# Bounds from the two-particle reduced Hamiltonian: 5 electrons in 4 orbitals of the radical [CH2]CNN=O with its N4–O bond stretched to 3.10 Å

The radical C₂H₅N₂O (SMILES [CH2]CNN=O, with its heavy atoms numbered from the left), with its N4–O bond stretched from 1.22 to 3.10 Å. We keep 5 electrons in 4 localized ROHF/6-31G orbitals of the doublet, and freeze the other 34. Filled in the mean field: 1 = s(O), 2 = p(O). Half filled: 3 = p(C1). Empty: 4 = p′(O).

H = Σ h_pq E_pq + ½ Σ (pq|rs) (E_pq E_rs − δ_qr E_ps), where E_pq = a†_p↑ a_q↑ + a†_p↓ a_q↓. It is defined by these rounded integrals, in units of 10 millihartree, with h_pq = h_qp and (pq|rs) = (qp|rs) = (rs|pq). Any others are zero.
h11 = −351, h22 = −284, h33 = −82, h44 = −283, h34 = −2
(11|11) = 80, (11|22) = 77, (11|33) = 11, (11|44) = 77, (22|22) = 80, (22|33) = 10, (22|44) = 72, (33|33) = 54, (33|44) = 11, (44|44) = 80
(12|12) = 16, (14|14) = 16, (24|24) = 4
(11|34) = 1, (22|34) = 1, (33|14) = −1, (44|34) = 1

Proved bounds are rounded outwards, and the gaps between them come from the printed numbers. Means, estimates and other approximate numbers below are rounded one at a time, so a list of them can miss its exact total in the last digit, and one that shows as zero may just be small. The bounds and gains that are used to compare choices come from unrounded coefficients, so a proof with rounded ones can differ from them. Choices that are combined are tuned again together, so their gains do not simply add.

The aim is to bound the lowest energy E of 5 electrons from below, with a proof that diagonalizes only a two-particle matrix.

## A trial state

H is small enough to diagonalize numerically, so we use the ground state and its energy to choose a short trial state, allowing up to nine configurations and 36 determinants in all. For an upper bound, mix these configurations, where |2↑↓↑⟩ means a†_1↑ a†_1↓ a†_2↑ a†_3↓ a†_4↑ acting on the vacuum, and so on:
φ1 = |2↑↑↓⟩ − 2|2↑↓↑⟩ + |2↓↑↑⟩
φ2 = |2↑02⟩
The determinant |2↑↑↓⟩ has the energy −2·351 − 284 − 82 − 283 + 80 + 2·77 + 2·11 + 2·77 + 10 + 72 + 11 − 16 − 16 = −880. By the Slater–Condon rules, the lower triangle of ⟨φi|H + 880|φj⟩ is
φ1: −24
φ2: 6, 42
Take ψ = 10 φ1 − φ2. Then ⟨ψ|H + 880|ψ⟩ = −2478 and ⟨ψ|ψ⟩ = 601, so E ≤ −880 − 2478/601 ≤ −884.12.

## Putting every pair in the lowest pair state

Each of N particles belongs to N − 1 pairs, so H is the sum over all pairs of M/(N − 1), where M = h(1) + h(2) + (N − 1) v(1, 2) is Coleman's reduced Hamiltonian for two particles, and v is the repulsion. If M's lowest eigenvalue is m, then M − m is a sum of projectors on pair states, each of which contributes the square of an operator that removes a pair. There are N(N − 1)/2 pairs, so E ≥ N m/2.

Write s12 for the singlet pair state of orbitals 1 and 2, t12 for their triplets, and so on. The diagonal of M is 2 h_pp + (N − 1)(pp|pp) for s_pp, and h_pp + h_qq + (N − 1)((pp|qq) ± (pq|pq)) for s_pq and t_pq. All eigenvalues below include the off-diagonal elements too, and were bounded in exact arithmetic.

With N = 5 electrons, the diagonal is
s11 −382, s12 −263, s13 −389, s14 −262, s22 −248, s23 −326, s24 −263, s33 52, s34 −321, s44 −246
t12 −391, t13 −389, t14 −390, t23 −326, t24 −295, t34 −321
Its lowest singlet and triplet eigenvalues are at least −424.38 and −391.66, so E ≥ −2.5·424.38 = −1060.95.

The same can be done with the 3 holes. The completely filled state has the energy −746. Holes repel each other as electrons do, and their one-particle matrix is minus the Fock matrix of that state, h′_pq = −h_pq − Σ_r (2 (pq|rr) − (pr|rq)):
h′11 = −27, h′22 = −94, h′33 = −36, h′44 = −97, h′14 = 2, h′34 = −3

With N = 3 holes, the diagonal is
s11 106, s12 65, s13 −41, s14 62, s22 −28, s23 −110, s24 −39, s33 36, s34 −111, s44 −34
t12 1, t13 −41, t14 −2, t23 −110, t24 −55, t34 −111
Its lowest singlet and triplet eigenvalues are at least −111.16 and −111, so E ≥ −746 − 1.5·111.16 = −912.74.

Holes do better, so go on with holes. The bound is still about 28.6 below the upper bound.

## Limits on how the pairs can be distributed

From now on let s12 and t12 also stand for the mean numbers of hole pairs in those states, and n1 for the mean number of holes in orbital 1. Counting pairs gives 2 n1 = 2 s11 + Σ_q (s1q + t1q), over q ≠ 1. The bound lets all 3 pairs sit in one state, which fermions can't do. None of these quantities can be negative:
- 1.5 − Σ s, summed over all singlet states, which is half the excess of the total spin squared over its least value.
- 1 − n_p + s_pp, 2 − n_p − n_q + 2 s_pq and 6 − 3 n_p − 3 n_q + 2 t_pq, from squaring the operators that add a pair of holes (the D condition).
- n_p − 2 s_pp, n_p + s_pq − t_pq and 3 n_p − 3 s_pq − t_pq, from squaring the operators that flip a spin in p, or move a particle from p to q without or with a spin matrix (the G condition).
Subtracting any positive multiples of them from H only lowers it, and changes only the diagonal of M and a constant. Subtracting x s_pq or x t_pq lowers that element by 2x, and subtracting x n_p lowers each element by x for each of its particles in p.

Optimizing all 45 quantities together shows that they could raise the bound to about −885.19 (computed, not proved), and we look for a short proof that comes close to that. We add a few quantities at a time, and stop when the rest would close little of the gap to the upper bound.

## Round 1

The bound so far would be reached by about these numbers of pairs, after sharing out any under 0.1 among the rest:
s34 = 3
They imply n ≈ (0.00, 0.00, 1.50, 1.50), against (0.00, 1.00, 1.00, 1.00) in ψ. By itself a quantity can help only if it is negative for these numbers, and it can be used most heavily if it is nearly zero in ψ. Each table has a selection of the quantities not yet subtracted. Of those that are clearly negative, it has up to seven that are most negative compared with their effect on M, and any with Σ s. Of those that are clearly positive, it has the one that is smallest in ψ. The last column is what each quantity would add alone, with the best multiples (computed, not proved).

| quantity | for these numbers | in ψ | gain |
| --- | --- | --- | --- |
| 1.5 − Σ s | −1.50 | 0.00 | 0.1 |
| 1 − n2 + s22 | 1.00 | 0.00 | 0.0 |
| 1 − n3 + s33 | −0.50 | 0.00 | 27.5 |
| 1 − n4 + s44 | −0.50 | 0.00 | 0.6 |
| 6 − 3 n3 − 3 n4 + 2 t34 | −3.00 | 0.50 | 0.1 |
| 3 n3 − 3 s34 − t34 | −4.50 | 0.51 | 0.2 |
| 3 n4 − 3 s34 − t34 | −4.50 | 0.50 | 0.2 |

Optimizing these together, and leaving out those that add little, leads us to subtract
55.5(1 − n3 + s33)

This leaves the constant 55.5 to pay, and the diagonal of M becomes
s11 106, s12 65, s13 14.5, s14 62, s22 −28, s23 −54.5, s24 −39, s33 36, s34 −55.5, s44 −34
t12 1, t13 14.5, t14 −2, t23 −54.5, t24 −55, t34 −55.5
Its lowest singlet and triplet eigenvalues are at least −55.83 and −55.83, so E ≥ −746 − 1.5·55.83 − 55.5 = −885.245.

## Where the slack is

As we saw, all the quantities together give about −885.19. They only change the diagonal of M. The full D, Q and G conditions, whose squares also mix different orbitals, would give about −884.21 with the same limit on the spin (both computed, not proved).

The lower bound is at most 1.13 below the upper bound. Evaluating each nonnegative part in ψ shows where that slack lies.

| part | slack |
| --- | --- |
| 55.5(1 − n3 + s33) | 0.00 |
| the pairs above the lowest eigenvalue of M | 1.12 |
| rounding of the total and of the rows above | 0.01 |

## Result

So, rounding outwards, −885.25 ≤ E ≤ −884.12 is proved for this Hamiltonian. The window is 1.13 wide (about 11 millihartree). Diagonalizing in floating point gives E ≈ −884.17, which isn't part of the proof.

# The same method for 5 electrons in 4 orbitals of O=CHO···H···SiH₃ with H1 1.01 Å from O2 and 2.16 Å from Si

The reacting complex O=CHO···H···SiH₃, with H1 1.01 Å from O2 and 2.16 Å from Si, in a straight line. We keep 5 electrons in 4 atom-centred combinations of ROHF/6-31G* orbitals of the doublet, and freeze the other 36. They are 1 = p(O2), 2 = s(H1), 3 = sp(O2→H1), 4 = sp(Si).

H = Σ h_pq E_pq + ½ Σ (pq|rs) (E_pq E_rs − δ_qr E_ps), where E_pq = a†_p↑ a_q↑ + a†_p↓ a_q↓. It is defined by these rounded integrals, in units of 5 millihartree, with h_pq = h_qp and (pq|rs) = (qp|rs) = (rs|pq). Any others are zero.
h11 = −539, h22 = −426, h33 = −637, h44 = −246, h23 = −88, h24 = −29, h34 = 7
(11|11) = 142, (11|22) = 82, (11|33) = 147, (11|44) = 39, (22|22) = 165, (22|33) = 109, (22|44) = 65, (33|33) = 208, (33|44) = 45, (44|44) = 89
(12|12) = 1, (13|13) = 13, (23|23) = 4, (24|24) = 2
(11|23) = −3, (11|24) = −2, (11|34) = 1, (22|23) = 7, (22|24) = −3, (22|34) = −2, (33|23) = −1, (33|24) = −4, (33|34) = 2, (44|24) = 1
(12|13) = 1, (13|14) = 1, (23|24) = −1, (23|34) = −1

The aim is to bound the lowest energy E of 5 electrons from below, with a proof that diagonalizes only a two-particle matrix.

## A trial state

H is small enough to diagonalize numerically, so we use the ground state and its energy to choose a short trial state, allowing up to nine configurations and 36 determinants in all. For an upper bound, mix these configurations, where |2↑↓↑⟩ means a†_1↑ a†_1↓ a†_2↑ a†_3↓ a†_4↑ acting on the vacuum, and so on:
φ1 = |2↑↓↑⟩ − |2↓↑↑⟩
φ2 = |202↑⟩
φ3 = |220↑⟩
φ4 = |2↑20⟩
φ5 = |22↑0⟩
φ6 = |20↑2⟩
φ7 = |2↑02⟩
φ8 = |022↑⟩
The determinant |2↑↓↑⟩ has the energy −2·539 − 426 − 637 − 246 + 142 + 2·82 + 2·147 + 2·39 + 109 + 65 + 45 − 1 − 13 − 2 = −1506. By the Slater–Condon rules, the lower triangle of ⟨φi|H + 1506|φj⟩ is
φ1: 10
φ2: −192, −12
φ3: −176, 4, 169
φ4: −10, −40, 1, 17
φ5: 38, 1, 5, 89, 67
φ6: 37, −10, 1, 0, 2, 57
φ7: −5, 1, 35, 0, 0, −95, 188
φ8: −2, 1, 13, 0, −1, 0, 0, 153
Take ψ = 39 φ1 + 50 φ2 + 20 φ3 + 19 φ4 − 14 φ5 − 5 φ6 − 3 φ7 − φ8. Then ⟨ψ|H + 1506|ψ⟩ = −1139137 and ⟨ψ|ψ⟩ = 6534, so E ≤ −1506 − 1139137/6534 ≤ −1680.33.

## Putting every pair in the lowest pair state

All eigenvalues below include the off-diagonal elements too, and were bounded in exact arithmetic.

With N = 5 electrons, the diagonal is
s11 −510, s12 −633, s13 −536, s14 −629, s22 −192, s23 −611, s24 −404, s33 −442, s34 −703, s44 −136
t12 −641, t13 −640, t14 −629, t23 −643, t24 −420, t34 −703
Its lowest singlet and triplet eigenvalues are at least −754.67 and −748.45, so E ≥ −2.5·754.67 = −1886.675.

The same can be done with the 3 holes. The completely filled state has the energy −1184. Holes repel each other as electrons do, and their one-particle matrix is minus the Fock matrix of that state, h′_pq = −h_pq − Σ_r (2 (pq|rr) − (pr|rq)):
h′11 = −125, h′22 = −244, h′33 = −156, h′44 = −139, h′23 = 89, h′24 = 42, h′34 = −7

With N = 3 holes, the diagonal is
s11 34, s12 −203, s13 39, s14 −186, s22 −158, s23 −174, s24 −249, s33 104, s34 −205, s44 −100
t12 −207, t13 −13, t14 −186, t23 −190, t24 −257, t34 −205
Its lowest singlet and triplet eigenvalues are at least −378.49 and −325.33, so E ≥ −1184 − 1.5·378.49 = −1751.735.

Holes do better, so go on with holes. The bound is still about 71.4 below the upper bound.

## Limits on how the pairs can be distributed

From now on let s12 and t12 also stand for the mean numbers of hole pairs in those states, and n1 for the mean number of holes in orbital 1. Counting pairs gives 2 n1 = 2 s11 + Σ_q (s1q + t1q), over q ≠ 1. None of these quantities can be negative:
- 1.5 − Σ s, summed over all singlet states, which is half the excess of the total spin squared over its least value.
- 1 − n_p + s_pp, 2 − n_p − n_q + 2 s_pq and 6 − 3 n_p − 3 n_q + 2 t_pq, from squaring the operators that add a pair of holes (the D condition).
- n_p − 2 s_pp, n_p + s_pq − t_pq and 3 n_p − 3 s_pq − t_pq, from squaring the operators that flip a spin in p, or move a particle from p to q without or with a spin matrix (the G condition).
Subtracting x s_pq or x t_pq lowers that element by 2x, and subtracting x n_p lowers each element by x for each of its particles in p.

Optimizing all 45 quantities together shows that they could raise the bound to about −1710.15 (computed, not proved), and we look for a short proof that comes close to that.

## Round 1

The bound so far would be reached by about these numbers of pairs, after sharing out any under 0.1 among the rest:
s22 = 0.67, s23 = 0.79, s24 = 1.03, s34 = 0.51
They imply n ≈ (0.00, 1.58, 0.65, 0.77), against (0.00, 1.30, 0.62, 1.08) in ψ. The last column is what each quantity would add alone, with the best multiples (computed, not proved).

| quantity | for these numbers | in ψ | gain |
| --- | --- | --- | --- |
| 1.5 − Σ s | −1.50 | 0.00 | 39.9 |
| 1 − n4 + s44 | 0.23 | 0.01 | 0.0 |
| 6 − 3 n2 − 3 n3 + 2 t23 | −0.69 | 0.26 | 2.2 |
| 3 n3 − 3 s23 − t23 | −0.42 | 0.46 | 0.5 |
| 6 − 3 n2 − 3 n4 + 2 t24 | −1.05 | 0.89 | 12.8 |
| 3 n4 − 3 s24 − t24 | −0.78 | 1.23 | 2.9 |

Optimizing these together, and leaving out those that add little, leads us to subtract
35.1(1.5 − Σ s) + 30.4(1 − n4 + s44)

This leaves the constant 83.05 to pay, and the diagonal of M becomes
s11 104.2, s12 −132.8, s13 109.2, s14 −85.4, s22 −87.8, s23 −103.8, s24 −148.4, s33 174.2, s34 −104.4, s44 −29.8
t12 −207, t13 −13, t14 −155.6, t23 −190, t24 −226.6, t34 −174.6
Its lowest singlet and triplet eigenvalues are at least −295.4 and −295.41, so E ≥ −1184 − 1.5·295.41 − 83.05 = −1710.165.

## Where the slack is

As we saw, all the quantities together give about −1710.15. They only change the diagonal of M. The full D, Q and G conditions, whose squares also mix different orbitals, would give about −1680.81 with the same limit on the spin (both computed, not proved).

The lower bound is at most 29.84 below the upper bound.

| part | slack |
| --- | --- |
| 35.1(1.5 − Σ s) | 0.00 |
| 30.4(1 − n4 + s44) | 0.16 |
| the pairs above the lowest eigenvalue of M | 29.67 |
| rounding of the total and of the rows above | 0.01 |

## Result

So, rounding outwards, −1710.17 ≤ E ≤ −1680.33 is proved for this Hamiltonian. The window is 29.84 wide (about 149 millihartree). Diagonalizing in floating point gives E ≈ −1680.76, which isn't part of the proof.

# The same method for 5 electrons in 4 orbitals of O=CHO···H···SiH₃ with H1 1.37 Å from O2 and 1.58 Å from Si

The reacting complex O=CHO···H···SiH₃, with H1 1.37 Å from O2 and 1.58 Å from Si, in a straight line. Its heavy atoms lie in the xy plane. We keep 5 electrons in 4 atom-centred combinations of ROHF/6-31G* orbitals of the doublet, and freeze the other 36. They are 1 = pz(O2), 2 = s(H1), 3 = p(O2), 4 = sp(Si).

H = Σ h_pq E_pq + ½ Σ (pq|rs) (E_pq E_rs − δ_qr E_ps), where E_pq = a†_p↑ a_q↑ + a†_p↓ a_q↓. It is defined by these rounded integrals, in units of 5 millihartree, with h_pq = h_qp and (pq|rs) = (qp|rs) = (rs|pq). Any others are zero.
h11 = −518, h22 = −393, h33 = −537, h44 = −254, h23 = −33, h24 = −63, h34 = −5
(11|11) = 144, (11|22) = 69, (11|33) = 136, (11|44) = 41, (22|22) = 168, (22|33) = 79, (22|44) = 79, (33|33) = 161, (33|44) = 44, (44|44) = 92
(13|13) = 8, (23|23) = 2, (24|24) = 3
(11|23) = −4, (11|34) = 3, (22|23) = 3, (22|24) = 2, (33|23) = −4, (33|24) = −1, (33|34) = 4, (44|24) = 5

The aim is to bound the lowest energy E of 5 electrons from below, with a proof that diagonalizes only a two-particle matrix.

## A trial state

H is small enough to diagonalize numerically, so we use the ground state and its energy to choose a short trial state, allowing up to nine configurations and 36 determinants in all. For an upper bound, mix these configurations, where |2↑↓↑⟩ means a†_1↑ a†_1↓ a†_2↑ a†_3↓ a†_4↑ acting on the vacuum, and so on:
φ1 = |2↑↑↓⟩ + |2↑↓↑⟩ − 2|2↓↑↑⟩
φ2 = |22↑0⟩
φ3 = |20↑2⟩
φ4 = |202↑⟩
φ5 = |2↑20⟩
φ6 = |220↑⟩
φ7 = |2↑02⟩
The determinant |2↑↑↓⟩ has the energy −2·518 − 393 − 537 − 254 + 144 + 2·69 + 2·136 + 2·41 + 79 + 79 + 44 − 8 − 2 = −1392. By the Slater–Condon rules, the lower triangle of ⟨φi|H + 1392|φj⟩ is
φ1: 27
φ2: 186, 41
φ3: 177, 3, 63
φ4: −135, 0, −5, 31
φ5: 0, 42, 0, −65, 16
φ6: −114, 1, 0, 2, 0, 141
φ7: 0, 0, −41, 0, 0, 56, 148
Take ψ = 13 φ1 − 20 φ2 − 13 φ3 + 19 φ4 + 16 φ5 + 7 φ6 − 3 φ7. Then ⟨ψ|H + 1392|ψ⟩ = −256514 and ⟨ψ|ψ⟩ = 2258, so E ≤ −1392 − 256514/2258 ≤ −1505.60.

## Putting every pair in the lowest pair state

All eigenvalues below include the off-diagonal elements too, and were bounded in exact arithmetic.

With N = 5 electrons, the diagonal is
s11 −460, s12 −635, s13 −479, s14 −608, s22 −114, s23 −606, s24 −319, s33 −430, s34 −615, s44 −140
t12 −635, t13 −543, t14 −608, t23 −622, t24 −343, t34 −615
Its lowest singlet and triplet eigenvalues are at least −691.54 and −693.97, so E ≥ −2.5·693.97 = −1734.925.

The same can be done with the 3 holes. The completely filled state has the energy −1073. Holes repel each other as electrons do, and their one-particle matrix is minus the Fock matrix of that state, h′_pq = −h_pq − Σ_r (2 (pq|rr) − (pr|rq)):
h′11 = −110, h′22 = −224, h′33 = −132, h′44 = −163, h′23 = 42, h′24 = 58, h′34 = −5

With N = 3 holes, the diagonal is
s11 68, s12 −196, s13 46, s14 −191, s22 −112, s23 −194, s24 −223, s33 58, s34 −207, s44 −142
t12 −196, t13 14, t14 −191, t23 −202, t24 −235, t34 −207
Its lowest singlet and triplet eigenvalues are at least −340.75 and −280.11, so E ≥ −1073 − 1.5·340.75 = −1584.125.

Holes do better, so go on with holes. The bound is still about 78.5 below the upper bound.

## Limits on how the pairs can be distributed

From now on let s12 and t12 also stand for the mean numbers of hole pairs in those states, and n1 for the mean number of holes in orbital 1. Counting pairs gives 2 n1 = 2 s11 + Σ_q (s1q + t1q), over q ≠ 1. None of these quantities can be negative:
- 1.5 − Σ s, summed over all singlet states, which is half the excess of the total spin squared over its least value.
- 1 − n_p + s_pp, 2 − n_p − n_q + 2 s_pq and 6 − 3 n_p − 3 n_q + 2 t_pq, from squaring the operators that add a pair of holes (the D condition).
- n_p − 2 s_pp, n_p + s_pq − t_pq and 3 n_p − 3 s_pq − t_pq, from squaring the operators that flip a spin in p, or move a particle from p to q without or with a spin matrix (the G condition).
Subtracting x s_pq or x t_pq lowers that element by 2x, and subtracting x n_p lowers each element by x for each of its particles in p.

Optimizing all 45 quantities together shows that they could raise the bound to about −1538.12 (computed, not proved), and we look for a short proof that comes close to that.

## Round 1

The bound so far would be reached by about these numbers of pairs, after sharing out any under 0.1 among the rest:
s22 = 0.39, s23 = 0.36, s24 = 1.46, s34 = 0.44, s44 = 0.35
They imply n ≈ (0.00, 1.30, 0.40, 1.30), against (0.00, 1.04, 0.75, 1.21) in ψ. The last column is what each quantity would add alone, with the best multiples (computed, not proved).

| quantity | for these numbers | in ψ | gain |
| --- | --- | --- | --- |
| 1.5 − Σ s | −1.50 | 0.00 | 45.5 |
| 1 − n4 + s44 | 0.05 | 0.08 | 0.0 |
| 6 − 3 n2 − 3 n4 + 2 t24 | −1.80 | 0.30 | 24.7 |
| 3 n2 − 3 s24 − t24 | −0.48 | 1.17 | 0.6 |
| 3 n4 − 3 s24 − t24 | −0.48 | 1.69 | 0.9 |
| 3 n3 − 3 s34 − t34 | −0.12 | 1.21 | 0.1 |

Optimizing these together, and leaving out those that add little, leads us to subtract
30.3(1.5 − Σ s)

This leaves the constant 45.45 to pay, and the diagonal of M becomes
s11 128.6, s12 −135.4, s13 106.6, s14 −130.4, s22 −51.4, s23 −133.4, s24 −162.4, s33 118.6, s34 −146.4, s44 −81.4
t12 −196, t13 14, t14 −191, t23 −202, t24 −235, t34 −207
Its lowest singlet and triplet eigenvalues are at least −280.15 and −280.11, so E ≥ −1073 − 1.5·280.15 − 45.45 = −1538.675.

## Where the slack is

As we saw, all the quantities together give about −1538.12. They only change the diagonal of M. The full D, Q and G conditions, whose squares also mix different orbitals, would give about −1507.38 with the same limit on the spin (both computed, not proved).

The lower bound is at most 33.08 below the upper bound.

| part | slack |
| --- | --- |
| 30.3(1.5 − Σ s) | 0.00 |
| the pairs above the lowest eigenvalue of M | 33.07 |
| rounding of the total and of the rows above | 0.01 |

## Result

So, rounding outwards, −1538.68 ≤ E ≤ −1505.60 is proved for this Hamiltonian. The window is 33.08 wide (about 165 millihartree). Diagonalizing in floating point gives E ≈ −1507.08, which isn't part of the proof.

# The same method for 5 electrons in 4 orbitals of O=CHO···H···SiH₃ with H1 2.26 Å from O2 and 1.47 Å from Si

The reacting complex O=CHO···H···SiH₃, with H1 2.26 Å from O2 and 1.47 Å from Si, in a straight line. Its heavy atoms lie in the xy plane. We keep 5 electrons in 4 atom-centred combinations of ROHF/6-31G* orbitals of the doublet, and freeze the other 36. They are 1 = pz(O2), 2 = s(H1), 3 = sp(Si→H1), 4 = p(O2).

H = Σ h_pq E_pq + ½ Σ (pq|rs) (E_pq E_rs − δ_qr E_ps), where E_pq = a†_p↑ a_q↑ + a†_p↓ a_q↓. It is defined by these rounded integrals, in units of 5 millihartree, with h_pq = h_qp and (pq|rs) = (qp|rs) = (rs|pq). Any others are zero.
h11 = −483, h22 = −323, h33 = −224, h44 = −489, h23 = −70, h24 = −3, h34 = −1
(11|11) = 147, (11|22) = 45, (11|33) = 31, (11|44) = 137, (22|22) = 159, (22|33) = 79, (22|44) = 48, (33|33) = 92, (33|44) = 32, (44|44) = 158
(14|14) = 7, (23|23) = 3
(11|23) = 1, (11|24) = −2, (11|34) = 1, (22|23) = 4, (33|23) = 5, (44|23) = 1, (44|24) = −3, (44|34) = 1

The aim is to bound the lowest energy E of 5 electrons from below, with a proof that diagonalizes only a two-particle matrix.

## A trial state

H is small enough to diagonalize numerically, so we use the ground state and its energy to choose a short trial state, allowing up to nine configurations and 36 determinants in all. For an upper bound, mix these configurations, where |2↑↓↑⟩ means a†_1↑ a†_1↓ a†_2↑ a†_3↓ a†_4↑ acting on the vacuum, and so on:
φ1 = |2↑↓↑⟩ − |2↓↑↑⟩
φ2 = |220↑⟩
φ3 = |202↑⟩
φ4 = |2↑02⟩
φ5 = |20↑2⟩
The determinant |2↑↓↑⟩ has the energy −2·483 − 323 − 224 − 489 + 147 + 2·45 + 2·31 + 2·137 + 79 + 48 + 32 − 7 = −1277. By the Slater–Condon rules, the lower triangle of ⟨φi|H + 1277|φj⟩ is
φ1: 6
φ2: −126, 25
φ3: −124, 3, 68
φ4: −2, 10, 0, 35
φ5: 10, 0, −2, −66, 74
Take ψ = 10 φ1 + 10 φ2 + 7 φ3 − φ4 − φ5. Then ⟨ψ|H + 1277|ψ⟩ = −36063 and ⟨ψ|ψ⟩ = 351, so E ≤ −1277 − 36063/351 ≤ −1379.74.

## Putting every pair in the lowest pair state

All eigenvalues below include the off-diagonal elements too, and were bounded in exact arithmetic.

With N = 5 electrons, the diagonal is
s11 −378, s12 −626, s13 −583, s14 −396, s22 −10, s23 −219, s24 −620, s33 −80, s34 −585, s44 −346
t12 −626, t13 −583, t14 −452, t23 −243, t24 −620, t34 −585
Its lowest singlet and triplet eigenvalues are at least −674.1 and −674.15, so E ≥ −2.5·674.15 = −1685.375.

The same can be done with the 3 holes. The completely filled state has the energy −1014. Holes repel each other as electrons do, and their one-particle matrix is minus the Fock matrix of that state, h′_pq = −h_pq − Σ_r (2 (pq|rr) − (pr|rq)):
h′11 = −83, h′22 = −177, h′33 = −149, h′44 = −96, h′23 = 57, h′24 = 10, h′34 = −2

With N = 3 holes, the diagonal is
s11 128, s12 −170, s13 −170, s14 109, s22 −36, s23 −162, s24 −177, s33 −114, s34 −181, s44 124
t12 −170, t13 −170, t14 81, t23 −174, t24 −177, t34 −181
Its lowest singlet and triplet eigenvalues are at least −263.63 and −238.56, so E ≥ −1014 − 1.5·263.63 = −1409.445.

Holes do better, so go on with holes. The bound is still about 29.7 below the upper bound.

## Limits on how the pairs can be distributed

From now on let s12 and t12 also stand for the mean numbers of hole pairs in those states, and n1 for the mean number of holes in orbital 1. Counting pairs gives 2 n1 = 2 s11 + Σ_q (s1q + t1q), over q ≠ 1. None of these quantities can be negative:
- 1.5 − Σ s, summed over all singlet states, which is half the excess of the total spin squared over its least value.
- 1 − n_p + s_pp, 2 − n_p − n_q + 2 s_pq and 6 − 3 n_p − 3 n_q + 2 t_pq, from squaring the operators that add a pair of holes (the D condition).
- n_p − 2 s_pp, n_p + s_pq − t_pq and 3 n_p − 3 s_pq − t_pq, from squaring the operators that flip a spin in p, or move a particle from p to q without or with a spin matrix (the G condition).
Subtracting x s_pq or x t_pq lowers that element by 2x, and subtracting x n_p lowers each element by x for each of its particles in p.

Optimizing all 45 quantities together shows that they could raise the bound to about −1389.73 (computed, not proved), and we look for a short proof that comes close to that.

## Round 1

The bound so far would be reached by about these numbers of pairs, after sharing out any under 0.1 among the rest:
s22 = 0.27, s23 = 1.62, s24 = 0.22, s33 = 0.63, s34 = 0.26
They imply n ≈ (0.00, 1.19, 1.57, 0.24), against (0.00, 0.86, 1.15, 0.99) in ψ. The last column is what each quantity would add alone, with the best multiples (computed, not proved).

| quantity | for these numbers | in ψ | gain |
| --- | --- | --- | --- |
| 1.5 − Σ s | −1.50 | 0.00 | 18.8 |
| 1 − n4 + s44 | 0.76 | 0.01 | 0.0 |
| 6 − 3 n2 − 3 n3 + 2 t23 | −2.28 | 0.00 | 12.1 |
| 3 n2 − 3 s23 − t23 | −1.29 | 0.85 | 3.6 |
| 3 n3 − 3 s23 − t23 | −0.15 | 1.72 | 0.0 |
| 3 n4 − 3 s34 − t34 | −0.06 | 1.27 | 0.1 |

Optimizing these together, and leaving out those that add little, leads us to subtract
7.7(1.5 − Σ s) + 4.2(6 − 3 n2 − 3 n3 + 2 t23)

This leaves the constant 36.75 to pay, and the diagonal of M becomes
s11 143.4, s12 −142, s13 −142, s14 124.4, s22 4.6, s23 −121.4, s24 −149, s33 −73.4, s34 −153, s44 139.4
t12 −157.4, t13 −157.4, t14 81, t23 −165.6, t24 −164.4, t34 −168.4
Its lowest singlet and triplet eigenvalues are at least −225.98 and −226, so E ≥ −1014 − 1.5·226 − 36.75 = −1389.75.

## Where the slack is

As we saw, all the quantities together give about −1389.73. They only change the diagonal of M. The full D, Q and G conditions, whose squares also mix different orbitals, would give about −1379.94 with the same limit on the spin (both computed, not proved).

The lower bound is at most 10.01 below the upper bound.

| part | slack |
| --- | --- |
| 7.7(1.5 − Σ s) | 0.00 |
| 4.2(6 − 3 n2 − 3 n3 + 2 t23) | 0.00 |
| the pairs above the lowest eigenvalue of M | 10.01 |

## Result

So −1389.75 ≤ E ≤ −1379.74 is proved for this Hamiltonian. The window is 10.01 wide (about 50 millihartree). Diagonalizing in floating point gives E ≈ −1379.93, which isn't part of the proof.